29 particles with the inverse-cube repulsion 1/r³ in a periodic 2D cell

29 identical classical particles lie in a periodic cell of area 29, which is a 60° rhombus. They and their images interact by v(r) = 1/r³. Enclose e₀, the least value of the energy per particle e.

Bounds, including those on the frustration, are rounded outwards (lower ones down, upper ones up). Gaps come from the printed bounds.

The edges are 5.787, 5.787, and the wave exp(2πik·x) with indices (n₁ n₂) has k² = q/25.115, where q = n₁² + n₂² − n₁n₂. Take Ewald's split v = s + w with s = ∫ exp(−τr²) τ^(1/2) dτ/Γ(3/2) over τ > π, and let a hat denote the Fourier transform. Then e = b + ½ Σ s(r) + ½ Σ m ŵ(k). The first sum is over a particle's partners and images, averaged over particles, and the second over k ≠ 0, with m = |Σ exp(2πik·x)|²/841. The constant is b = [ŵ(0) − w(0)]/2 = 4.18879. Both sums are nonnegative, so e₀ ≥ 4.188.

A Bravais lattice fits if its reciprocal basis has integer indices with determinant ±29. The best found are:
basis | q | first three r (partners) | ½ Σ s | ½ Σ m ŵ | e, at most
(1 5) (6 1) | 21, 31 | 0.914 (2), 1.111 (2), 1.308 (2) | 0.24532 | 0.14793 | 4.5821
(3 −2) (4 7) | 19, 37 | 0.87 (2), 1.214 (2), 1.246 (2) | 0.3154 | 0.1810 | 4.686
(1 4) (8 3) | 13, 49 | 0.719 (2), 1.397 (2), 1.439 (2) | 0.96 | 0.45 | 5.60
(1 3) (10 1) | 7, 91 | 0.528 (2), 1.056 (2), 1.584 (2) | 4.313 | 1.404 | 9.91
The best of 304 numerical descents is lower by 0.1066. A particle's nearest partners average 0.21 at 0.93, 0.41 at 0.97, 0.21 at 1.01, 2.28 at 1.02–1.07, 1.86 at 1.09–1.13 and 0.21 at 1.15, and its verified energy gives e₀ ≤ 4.4755.

Following Delsarte and Yudin, move a function g(x) = Σ g_k cos(2πk·x)/29 from the first sum to the second. Both stay nonnegative if g lies below s summed over images and g_k ≥ −ŵ(k), and the bound rises by [g₀ − g(0)]/2. Linear programs find g, and Taylor bounds on boxes prove the inequality. Gaps are relative to the 0.287 between b and the upper bound. Unused waves have g_k = 0, so their ½ Σ m ŵ is dropped, which is listed for the best trial on the same scale. The relaxed (dual) optimum can give an unused wave an impossible m ≤ −0.002, and the first with k² < 5.5 is named.
q up to | waves | lower bound | gap | dropped | violated | seconds
7 | 30 | 4.221 | 89% | 38% | m(3 3) = −0.41 | 0.2
16 | 60 | 4.322 | 53% | 38% | m(5 3) = −0.20 | 0.2
28 | 108 | 4.375 | 35% | 2.8% | m(7 4) = −0.0035 | 0.3
52 | 198 | 4.4465 | 10% | under 0.1% | m(8 7) = −0.16 | 0.2
84 | 312 | 4.4493 | 9.1% | under 0.1% | m(11 6) = −0.058 | 0.3
124 | 450 | 4.4494 | 9.1% | under 0.1% | m(13 7) = −0.039 | 0.3
So 4.4494 ≤ e₀ ≤ 4.4755.

Some waves of the best certificate, with m averaged over those related by symmetry (uncertified; 0 means zero within the solvers' tolerance):
indices | number | q | k | ŵ | ŵ + g_k | m, relaxed | m, trial
(1 1) | 6 | 1 | 0.200 | 6.23 | 6.96 | 0 | 5×10⁻⁶
(2 1) | 6 | 3 | 0.346 | 3.36 | 3.86 | 0 | 6×10⁻⁵
(2 2) | 6 | 4 | 0.399 | 2.62 | 3.03 | 0 | 2×10⁻⁵
(3 2) | 12 | 7 | 0.528 | 1.36 | 1.55 | 0 | 0.00030
(3 3) | 6 | 9 | 0.599 | 0.922 | 0.998 | 0 | 2×10⁻⁵
(4 2) | 6 | 12 | 0.691 | 0.532 | 0.526 | 0 | 7×10⁻⁵
(4 3) | 12 | 13 | 0.719 | 0.446 | 0.415 | 0 | 0.00040
(4 4) | 6 | 16 | 0.798 | 0.267 | 0.192 | 0 | 8×10⁻⁵
(5 3) | 12 | 19 | 0.870 | 0.163 | 0.0942 | 0 | 0.0011
(5 4) | 12 | 21 | 0.914 | 0.118 | 0.0401 | 0 | 0.0066
(5 5) | 6 | 25 | 0.998 | 0.0630 | 0.0017 | 0 | 0.033
(6 3) | 6 | 27 | 1.037 | 0.0463 | 0 | 0.015 | 0.025
(6 4) | 12 | 28 | 1.056 | 0.0397 | 0 | 0.31 | 0.36
(6 5) | 12 | 31 | 1.111 | 0.0252 | 0 | 0.18 | 0.027
(6 6) | 6 | 36 | 1.197 | 0.0120 | 0.0075 | 0 | 0.013
(7 4) | 12 | 37 | 1.214 | 0.0104 | 0 | 0.0065 | 0.029
(7 5) | 12 | 39 | 1.246 | 0.00773 | 0.0058 | 0 | 0.027
(7 6) | 12 | 43 | 1.308 | 0.00433 | 0.016 | 0 | 0.014
Over all waves, and from unrounded values, the trial's ½ Σ (ŵ + g_k) m is 43% of the gap, with 11% from (3 2), and its pairs' s − g is the rest.

The infinite triangular crystal has e = 4.4464. This cell provably frustrates it, by between 0.0030 and 0.030 per particle.